Order of two Bloch levels at k = (1/2, 0) in an oblique lattice with plane group p2

A particle in the infinite continuum has H = −∇² + V, with

V = 0.5 C₁ + 0.4 C₂
C₁ = cos x
C₂ = cos(x + y)

The coordinates are the phases bᵢ·r of the cell's reciprocal basis, so ∇² = ∂x² + 0.5∂x∂y + 1.5∂y², with energies in units of ħ²b₁²/2m. Reciprocal vectors G = (h, j) have integer entries, and |G|² = h² + 0.5hj + 1.5j².

At Bloch vector k = (1/2, 0), sector A is odd under (x, y) → (−x, −y). Sector B is even under (−x, −y). Bound their lowest levels, E_A and E_B, and Δ = E_B − E_A.

Bounds are rounded outwards (lower ones down, upper ones up). Percentages, and bounds on Δ for this V, come from the printed numbers.

Term by term, V ≥ v = −(0.5×1 + 0.4×1) = −0.9.

Sector A has symmetrized waves of kinetic energy 0.25, 1.5, 2, …, of which seven are needed.

function | kinetic energy t | mean square
f₁ = sin(x/2) | 0.25 | 1/2
f₂ = sin(x/2 − y) | 1.5 | 1/2
f₃ = sin(x/2 + y) | 2 | 1/2
f₄ = sin(3x/2) | 2.25 | 1/2
f₅ = sin(3x/2 + y) | 4.5 | 1/2
f₆ = sin(5x/2) | 6.25 | 1/2
f₇ = sin(5x/2 + y) | 9 | 1/2

C₁f₁ = −(1/2) f₁ + (1/2) f₄
C₂f₁ = −(1/2) f₃ + (1/2) f₅
Vf₁ = −0.25 f₁ − 0.2 f₃ + 0.25 f₄ + 0.2 f₅
C₁f₄ = (1/2) f₁ + (1/2) f₆
C₂f₄ = (1/2) f₂ + (1/2) f₇
Vf₄ = 0.25 f₁ + 0.2 f₂ + 0.25 f₆ + 0.2 f₇

So f₁ has energy θ = 0.25 − 0.25 = 0, and squared couplings (after normalization) w₃ = 0.2² = 0.04, w₄ = 0.25² = 0.0625 and w₅ = 0.2² = 0.04. Orthogonal to f₁ and f₄, H ≥ t + v ≥ 1.5 − 0.9 = 0.6. So E = −0.0729 is a lower bound if the Schur complement of H − E on f₁ and f₄ is nonnegative. Each other function lowers that by at most the product of its couplings over t + v − E, which leaves 1/2 × [[a, b], [b, c]], with
a = 0.0729 − 0.04/1.1729 − 0.04/3.6729 ≥ 0.0279
c = 2.3229 − 0.04/0.6729 − 0.0625/5.4229 − 0.04/8.1729 ≥ 2.24703
b = 0.25
As a > 0 and ac ≥ b², E_A ≥ −0.0729. From above, f₁ + u f₄ has energy (0.5 u + 2.25 u²)/(1 + u²), and u = −0.11 gives E_A ≤ −0.0274.

Sector B starts at t = 0.25, 1.5, 2, …, of which seven are needed.

function | t | mean square
g₁ = cos(x/2) | 0.25 | 1/2
g₂ = cos(x/2 − y) | 1.5 | 1/2
g₃ = cos(x/2 + y) | 2 | 1/2
g₄ = cos(3x/2) | 2.25 | 1/2
g₅ = cos(3x/2 + y) | 4.5 | 1/2
g₆ = cos(5x/2) | 6.25 | 1/2
g₇ = cos(5x/2 + y) | 9 | 1/2

C₁g₁ = (1/2) g₁ + (1/2) g₄
C₂g₁ = (1/2) g₃ + (1/2) g₅
Vg₁ = 0.25 g₁ + 0.2 g₃ + 0.25 g₄ + 0.2 g₅
C₁g₄ = (1/2) g₁ + (1/2) g₆
C₂g₄ = (1/2) g₂ + (1/2) g₇
Vg₄ = 0.25 g₁ + 0.2 g₂ + 0.25 g₆ + 0.2 g₇

Here θ = 0.25 + 0.25 = 0.5, and w₃ = 0.2² = 0.04, w₄ = 0.25² = 0.0625 and w₅ = 0.2² = 0.04. Keeping g₁ and g₄, with E = 0.392 below 1.5 − 0.9:
a = 0.108 − 0.04/0.708 − 0.04/3.208 ≥ 0.039
c = 1.858 − 0.04/0.208 − 0.0625/4.958 − 0.04/7.708 ≥ 1.6478
b = 0.25
As a > 0 and ac ≥ b², E_B ≥ 0.392. From above, g₁ + u g₄ has energy (0.5 + 0.5 u + 2.25 u²)/(1 + u²), and u = −0.14 gives E_B ≤ 0.465.

So far 0.4194 ≤ Δ ≤ 0.5379, which already puts A lower. Now let P project on a sector's n functions of least kinetic energy, listed above or not. Ritz's upper bound ignores the rest. Schur's lower bound keeps the couplings to them, but lowers V to −0.9 among them. Aronszajn's lowers W = V + 0.9 ≥ 0 to WP(PWP)⁻¹PW, and also bounds the second level, which Temple's inequality needs.

sector | n | Ritz (upper) | Schur | Aronszajn | Temple | (upper − best lower)/splitting | time
A | 1 | 0.000 | −0.088 | −0.078 | −0.238 | 16% | 3 ms
A | 3 | −0.020 | −0.080 | −0.072 | −0.110 | 11% | 3 ms
A | 7 | −0.05910 | −0.05947 | −0.05945 | −0.06094 | 0.072% | 3 ms
A | 16 | −0.0594165 | −0.0594247 | −0.0594245 | −0.0594978 | 0.0016% | 3 ms
B | 1 | 0.50 | 0.36 | 0.38 | −0.93 | 25% | 3 ms
B | 3 | 0.473 | 0.393 | 0.401 | 0.353 | 15% | 2 ms
B | 7 | 0.42980 | 0.42922 | 0.42924 | 0.42575 | 0.11% | 3 ms
B | 16 | 0.4292980 | 0.4292933 | 0.4292933 | 0.4292291 | 0.00096% | 3 ms

Hence 0.4887098 ≤ Δ ≤ 0.4887225, and A is lower. Among all the levels at this k (uncertified), E_A is band 1 and E_B is band 2.

First-order perturbation theory gives Δ = 0.5. Second order gives 0 − 0.04/1.75 − 0.0625/2 − 0.04/4.25 ≈ −0.06352 for A, which is provably too low, by about 0.84% of |Δ|. For B it gives 0.5 − 0.04/1.75 − 0.0625/2 − 0.04/4.25 ≈ 0.43648, which is provably too high, by about 1.5% of |Δ|.

With λV in place of V, second order predicts Δ ≈ 0.5 λ.

λ | predicted | certified Δ
−1 | −0.500 | [−0.489, −0.488]
0.25 | 0.125 | [0.124, 0.125]
0.5 | 0.250 | [0.248, 0.249]
1 | 0.500 | [0.488, 0.489]
2 | 1.00 | [0.885, 0.886]
4 | 2.00 | [1.21, 1.22]